19 particles with the Coulomb repulsion 1/r in a periodic 2D cell

19 identical classical particles lie in a periodic cell of area 19, which is a 1 : √3 rectangle. They and their images interact by v(r) = 1/r, in a uniform neutralizing background. Enclose e₀, the least value of the energy per particle e.

Bounds, including those on the frustration, are rounded outwards (lower ones down, upper ones up) after allowing for numerical error, which can move even a round value. Gaps come from the printed bounds.

The edges are 3.312, 5.737, and the wave exp(2πik·x) with indices (n₁ n₂) has k² = q/32.909, where q = 3n₁² + n₂². Take Ewald's split v = s + w with s = erfc(√π r)/r, and let a hat denote the Fourier transform. Then e = b + ½ Σ s(r) + ½ Σ m ŵ(k). The first sum is over a particle's partners and images, averaged over particles, and the second over k ≠ 0, with m = |Σ exp(2πik·x)|²/361. The constant is b = [−ŝ(0) − w(0)]/2 = −2. Both sums are nonnegative, so e₀ ≥ −2.0001.

A Bravais lattice fits if its reciprocal basis has integer indices with determinant ±19. The best found are:
basis | q | first three r (partners) | ½ Σ s | ½ Σ m ŵ | e, at most
(3 2) (2 −5) | 31, 37 | 0.971 (2), 1.06 (2), 1.257 (2) | 0.0242 | 0.0242 | −1.9516
(1 5) (3 −4) | 28, 43 | 0.922 (2), 1.143 (2), 1.22 (2) | 0.028004 | 0.028004 | −1.9439
(3 −1) (1 6) | 28, 39 | 0.922 (2), 1.089 (2), 1.361 (2) | 0.0290 | 0.0290 | −1.9420
(2 −3) (3 5) | 21, 52 | 0.799 (2), 1.257 (2), 1.427 (2) | 0.0583 | 0.0583 | −1.8834
The best of 304 numerical descents is lower by 0.0015. A particle's nearest partners average 0.11 at 0.90, 0.21 at 0.92, 0.21 at 0.96, 0.42 at 0.99, 1.05 at 1.02–1.05 and 0.95 at 1.06, and its verified energy gives e₀ ≤ −1.9531.

Following Delsarte and Yudin, move a function g(x) = Σ g_k cos(2πk·x)/19 from the first sum to the second. Both stay nonnegative if g lies below s summed over images and g_k ≥ −ŵ(k), and the bound rises by [g₀ − g(0)]/2. Linear programs find g, and Taylor bounds on boxes prove the inequality. Gaps are relative to the 0.0469 between b and the upper bound. Unused waves have g_k = 0, so their ½ Σ m ŵ is dropped, which is listed for the best trial on the same scale. The relaxed (dual) optimum can give an unused wave an impossible m ≤ −0.002, and the first with k² < 5.5 is named.
q up to | waves | lower bound | gap | dropped | violated | seconds
9 | 16 | −1.9952 | 90% | 50% | m(1 3) = −0.59 | 0.2
21 | 40 | −1.9812 | 60% | 46% | m(3 0) = −0.15 | 0.2
36 | 66 | −1.9747 | 46% | 6.2% | m(3 4) = −0.080 | 0.4
73 | 128 | −1.9598 | 14% | under 0.1% | m(5 0) = −0.18 | 0.4
109 | 196 | −1.9591 | 13% | under 0.1% | m(2 10) = −0.12 | 0.7
163 | 298 | −1.9591 | 13% | under 0.1% | m(4 11) = −0.048 | 0.5
So −1.9591 ≤ e₀ ≤ −1.9531.

Some waves of the best certificate, with m averaged over those related by symmetry (uncertified; 0 means zero within the solvers' tolerance):
indices | number | q | k | ŵ | ŵ + g_k | m, relaxed | m, trial
(0 1) | 2 | 1 | 0.174 | 3.80 | 3.87 | 0 | 7×10⁻⁸
(1 0) | 2 | 3 | 0.302 | 1.49 | 1.54 | 0 | 1×10⁻⁵
(0 2) | 2 | 4 | 0.349 | 1.10 | 1.14 | 0 | 3×10⁻⁶
(2 2) | 4 | 16 | 0.697 | 0.115 | 0.100 | 0 | 0.0072
(2 3) | 4 | 21 | 0.799 | 0.0566 | 0.0384 | 0 | 0.00052
(0 5) | 2 | 25 | 0.872 | 0.0332 | 0.0197 | 0 | 0.00068
(3 0) | 2 | 27 | 0.906 | 0.0256 | 0.00633 | 0 | 0.00044
(1 5) | 4 | 28 | 0.922 | 0.0225 | 0.00882 | 0 | 0.029
(2 4) | 4 | 28 | 0.922 | 0.0225 | 0.00765 | 0 | 0.032
(3 1) | 4 | 28 | 0.922 | 0.0225 | 0.00475 | 0 | 0.00033
(3 2) | 4 | 31 | 0.971 | 0.0154 | 0.0018 | 0 | 0.0011
(0 6) | 2 | 36 | 1.046 | 0.00837 | 0 | 0.53 | 0.45
(3 3) | 4 | 36 | 1.046 | 0.00837 | 0 | 0.72 | 0.72
(2 5) | 4 | 37 | 1.060 | 0.00742 | 0 | 0.096 | 0.063
(1 6) | 4 | 39 | 1.089 | 0.00584 | 0 | 0.037 | 0.056
(3 4) | 4 | 43 | 1.143 | 0.00364 | 0 | 0.17 | 0.069
(2 6) | 4 | 48 | 1.208 | 0.00204 | 0.0012 | 0 | 0.0029
(4 0) | 2 | 48 | 1.208 | 0.00204 | 0 | 0.13 | 0.0018
(0 7) | 2 | 49 | 1.220 | 0.00182 | 0 | 0.36 | 0.17
(4 1) | 4 | 49 | 1.220 | 0.00182 | 7.4×10⁻⁶ | 0 | 0.0011
(1 7) | 4 | 52 | 1.257 | 0.00129 | 0.0016 | 0 | 0.065
Over all waves, and from unrounded values, the trial's ½ Σ (ŵ + g_k) m is 68% of the gap, with 24% from (2 2), and its pairs' s − g is the rest.

The infinite triangular crystal has e = −1.96052. This cell provably frustrates it, by between 0.0014 and 0.0075 per particle.